Two proposed lower bounds for three attracting masses, 1, 2 and 2

In the 3D continuum (ħ = 1), three particles with masses 1, 2 and 2 have
H = p₁²/2 + p₂²/4 + p₃²/4 − 5/r₁₂ − 1/r₁₃ − 2/r₂₃.
E is the bottom of the spectrum at zero total momentum, with no exchange symmetry imposed.
Test these claims.
(a) The local energy of exp(−10r₁₂/3 − 2r₁₃/3 − 2r₂₃) is −32/3 − (20/9)·cos θ₁ − (10/3)·cos θ₂ − (2/3)·cos θ₃, with θᵢ the angle at i. A triangle's cosines sum to at most 3/2, at 60°, so E ≥ −32/3 − (20/9 + 10/3 + 2/3)/2.
(b) E is concave in the inverse masses and couplings, so they may be replaced by their means, 2/3 and 8/3. Hall and Post's bound then gives E ≥ −(9/8)·(8/3)²/(2/3).

Final and intermediate bounds are rounded outwards (lower ones down, upper ones up) unless marked otherwise, with their coefficients rounded in the safe direction. The gap comes from the printed bounds.

1. A trial state. Any state's mean energy bounds E from above. Put r₁₂ = x + y, r₁₃ = x + z, r₂₃ = y + z, with volume r₁₂r₁₃r₂₃ dx dy dz. For the weight exp(−αx − βy − γz), let Π = αβγ. In units of 1/Π³, the overlap (the integral of 1) is 2(α + β + γ)(αβ + αγ + βγ) − 4Π, and the integral of 1/r₁₂ is 2α²β² + (α + β + γ)Π. By parts, ψ = e^(−F) has ⟨p²⟩ = ⟨∇²F⟩/2. Take ψ = exp(−3r₁₂/2 − r₁₃/2 − r₂₃).
ψ² has (α, β, γ) = (4, 5, 3), Π = 60 and overlap 2·12·47 − 4·60 = 888. 1/r₁₂ gives 2·20² + 720 = 1520, 1/r₁₃ gives 2·12² + 720 = 1008 and 1/r₂₃ gives 2·15² + 720 = 1170.
Then p₁² gives (3/2)·1520 + (1/2)·1008 = 2784, p₂² gives (3/2)·1520 + 1170 = 3450 and p₃² gives (1/2)·1008 + 1170 = 1674. The kinetic energy is (1/2)·2784 + (1/4)·3450 + (1/4)·1674 = 2673 and the net attraction is 5·1520 + 1008 + 2·1170 = 10948.
Multiplying the exponents by λ gives ⟨H⟩ ≤ 3.0102λ² − 12.328λ. At λ ≈ 2.048, E ≤ −12.328²/(4·3.0102) ≤ −12.62.

2. A bound that holds. Each of these momenta is conjugate to its pair's separation, and is squared using p₁ + p₂ + p₃ = 0:
k₁₂ = 2p₁/3 − p₂/3, k₁₂² = 2p₁²/3 + p₂²/3 − 2p₃²/9
k₁₃ = p₁/3 − 2p₃/3, k₁₃² = p₁²/3 − 2p₂²/9 + 2p₃²/3
k₂₃ = p₂/6 − 5p₃/6, k₂₃² = −5p₁²/36 + p₂²/6 + 5p₃²/6
The kinetic energy is at least 0.718k₁₂² + 0.201k₁₃² + 0.33k₂₃², term by term:
p₁²: (2/3)·0.718 + (1/3)·0.201 − (5/36)·0.33 ≤ 1/2
p₂²: (1/3)·0.718 − (2/9)·0.201 + (1/6)·0.33 ≤ 1/4
p₃²: −(2/9)·0.718 + (2/3)·0.201 + (5/6)·0.33 ≤ 1/4
As ak² − g/r ≥ −g²/(4a), E ≥ −(25/0.718 + 1/0.201 + 4/0.33)/4 ≥ −12.98.

3. The claims.
(a) comes to −13.77 (rounded up). That's true, as E ≥ −12.98, but the argument fails. With unequal weights the equilateral triangle isn't the worst: the cosine terms reach 10/3 + 20/9 − 2/3 ≈ 4.889, not 3.111.
(b) comes to −12, and is false: the trial state lies at least 0.62 below it. Concavity runs the other way: the symmetric system is the mean of the six relabellings of this one, so its energy is at least E.

Result: −12.98 ≤ E ≤ −12.62. The gap is 2.9% of the trial state's total binding, 12.62.